Temple's bound for Li₂H₆¹¹⁺ as a piece of the simple cubic lattice

Nuclei 1–8, of charges 1, 1, 3, 1, 1, 1, 3, 1, are fixed at (0,0,1), (0,1,0), (0,1,1), (0,2,0), (1,1,1), (1,2,0), (1,2,1) and (2,2,1). An electron in ℝ³, at distances r₁, …, r₈ from them, has H = −½Δ − 1/r₁ − 1/r₂ − 3/r₃ − 1/r₄ − 1/r₅ − 1/r₆ − 3/r₇ − 1/r₈ in atomic units. We enclose its ground energy E from a trial function's mean ⟨H⟩ and variance σ².

Bounds are rounded outwards (lower ones down, upper ones up), and gaps come from the printed numbers. Each basis's ⟨H⟩ and Eckart's numerator are rounded up, and ρ and Eckart's denominator down.

The point group Cs makes the sites within {1,8}, {2,6} and {3,7} equivalent. The distances, which the sums use unrounded, are
site | to 1 | to 2 | to 3 | to 4 | to 5 | to 6 | to 7 | to 8 | others' charge/distance, summed | ⟨H⟩ in its 1s orbital
1 | 0 | 1.41 | 1 | 2.24 | 1.41 | 2.45 | 2.24 | 2.83 | 6.96 | −6.37
2 | 1.41 | 0 | 1 | 1 | 1.41 | 1.41 | 1.73 | 2.45 | 8.26 | −7.22
3 | 1 | 1 | 0 | 1.41 | 1 | 1.73 | 1.41 | 2.24 | 6.85 | −11.3
4 | 2.24 | 1 | 1.41 | 0 | 1.73 | 1 | 1.41 | 2.24 | 7.71 | −6.99
5 | 1.41 | 1.41 | 1 | 1.73 | 0 | 1.41 | 1 | 1.41 | 9.41 | −7.83

The ground state has no node, so the group leaves it unchanged, and all trial functions below are invariant too. If ρ is at most the next level of that symmetry, then ⟨(H−E)(H−ρ)⟩ ≥ 0, so E ≥ ⟨H⟩ − σ²/(ρ − ⟨H⟩) once ⟨H⟩ < ρ. Birman–Schwinger with N Sturmian shells on each of the 8 sites and a bounded tail certifies these floors under the first three such levels:
N | lowest | second | third | time
2 | −18.1 | −11.8 | −11.4 | 30 ms
4 | −12.9 | −8.82 | −8.21 | 50 ms
6 | −12.2 | −8.35 | −7.94 | 0.2 s
8 | −12.0 | −8.27 | −7.88 | 1.6 s
9 | −11.97 | −8.258 | −7.867 | 2.8 s
So take ρ = −8.26.

As a first trial function u, add up
−e^(−0.8rᵢ²) for i = 1,8;
e^(−6rᵢ²) for i = 2,6;
2e^(−0.8rᵢ²) + 10e^(−6rᵢ²) for i = 3,7;
e^(−0.8r₅²) + 2e^(−6r₅²).
With T = −½Δ and V = T − H, normalized u has ⟨T⟩ = 3.53, ⟨V⟩ = 14.83, ‖Tu‖² = 41.0, 2⟨Tu,Vu⟩ = 157.5 and ⟨V²⟩ = 269.7. So ⟨H⟩ is in [−11.30, −11.29] and σ² = ‖Hu‖² − ⟨H⟩² ≈ 41.0 − 157.5 + 269.7 − 127.6, from unrounded integrals, is at most 25.6, which gives E ≥ −11.30 − 25.6/3.03 ≥ −19.8.

Now give each site Gaussians with exponents 0.15×2.5ʲ, j = 0–31 for s, 1–10 for p, 1–6 for d and 2–4 for f, and keep their combinations of that symmetry; the interval integrals take 39 s. Temple uses the Ritz vector, and Lehmann's bound is Temple's maximized over the basis, which grows in j or in angular momentum, whichever gives the smaller σ². The split is the percentage of σ² within 0.05 of a site, from 0.05 to 0.5, and beyond 0.5 (uncertified).
basis | size | ⟨H⟩ | σ² ≤ | split | Temple | Lehmann | its gap/(−E)
s, j≤3 | 20 | −11.27 | 17.4 | 38/52/10 | −17.1 | −14.7 | 29%
s, j≤6 | 35 | −11.73 | 15.7 | 83/13/4 | −16.3 | −14.0 | 19%
s, j≤10 | 55 | −11.757 | 4.08 | 76/10/14 | −12.93 | −12.72 | 8.1%
s, j≤15 | 80 | −11.757 | 1.32 | 25/29/46 | −12.14 | −12.08 | 2.7%
sp, j≤15 | 210 | −11.881 | 0.404 | 76/7/17 | −12.00 | −11.99 | 0.92%
sp, j≤20 | 235 | −11.8819 | 0.130 | 26/22/52 | −11.918 | −11.910 | 0.24%
spd, j≤20 | 361 | −11.88772 | 0.0359 | 86/4/10 | −11.8977 | −11.8972 | 0.080%
spd, j≤25 | 386 | −11.88772 | 0.00818 | 39/18/43 | −11.8900 | −11.8898 | 0.017%
spdf, j≤25 | 473 | −11.887893 | 0.00354 | 89/4/7 | −11.88887 | −11.88884 | 0.0080%
spdf, j≤31 | 503 | −11.887893 | 0.000627 | 35/25/40 | −11.88807 | −11.88805 | 0.0013%
In the last row Temple's bound is 0.000627/3.63 ≈ 0.00017 under ⟨H⟩, and beats the Sturmian floor −11.97.

Raising the top exponent from 1.3×10⁹ to 3.3×10¹¹ divides σ² by 5.6 and lifts Temple's bound by 0.00080, while the unrounded ⟨H⟩ moves by less than 10⁻⁹. A missing cusp costs variance in proportion to (charge × ψ)² at the site. The best ψ has |ψ| = 0.097 at {1,8}, |ψ| = 0.18 at {2,6}, |ψ| = 1.9 at {3,7}, |ψ| = 0.11 at {4} and |ψ| = 0.40 at {5}, which, counting every site, predicts shares of <1%, <1%, 100%, <1% and <1%; within 0.05 of the sites, the row spdf, j≤25 has <1%, <1%, 99%, <1% and <1%. In the row s, j≤6, Lehmann's vector cuts Temple's error, measured from −11.887893, 2.1-fold although only 72% of it is the wanted state; 9% is the last row's second Ritz state, at −8.23.

Leaving out some of the 503 functions moves the two unrounded bounds as follows:
left out | ⟨H⟩ rises by | Lehmann falls by
j>10 | 7.7×10⁻⁵ | 0.20
exponents up to 0.375 | 1.9×10⁻⁶ | 8.9×10⁻⁶
p | 0.0044 | 0.025
d | 0.0031 | 0.0074
f | 0.00017 | 0.00093
those on {1,8} | 0.00033 | 0.0033
those on {2,6} | 0.0011 | 0.0027
those on {3,7} | 0.45 | 0.53
those on {4} | 0.00018 | 0.00064
those on {5} | 0.0024 | 0.019

With ρ = −11.8 from N = 2, Temple's last gap would be 0.0071 in place of 0.00017. Ignoring symmetry, ρ couldn't exceed the first excited level, about −10.978 (uncertified), which would widen the gap at least 3.9-fold. Lehmann's method with two levels under ρ = −7.87 gives E ≥ −11.88804. Its floor for the second level of this symmetry, with the second Ritz value, puts that level in [−8.2332, −8.2310], which is [3.6546, 3.6571] above E. By Eckart's inequality, at most (⟨H⟩ − E)/(ρ − E) ≤ 0.00015/3.62 ≤ 4.2×10⁻⁵ of the last Ritz vector's squared norm lies outside the true state. Altogether −11.88804 ≤ E ≤ −11.887893.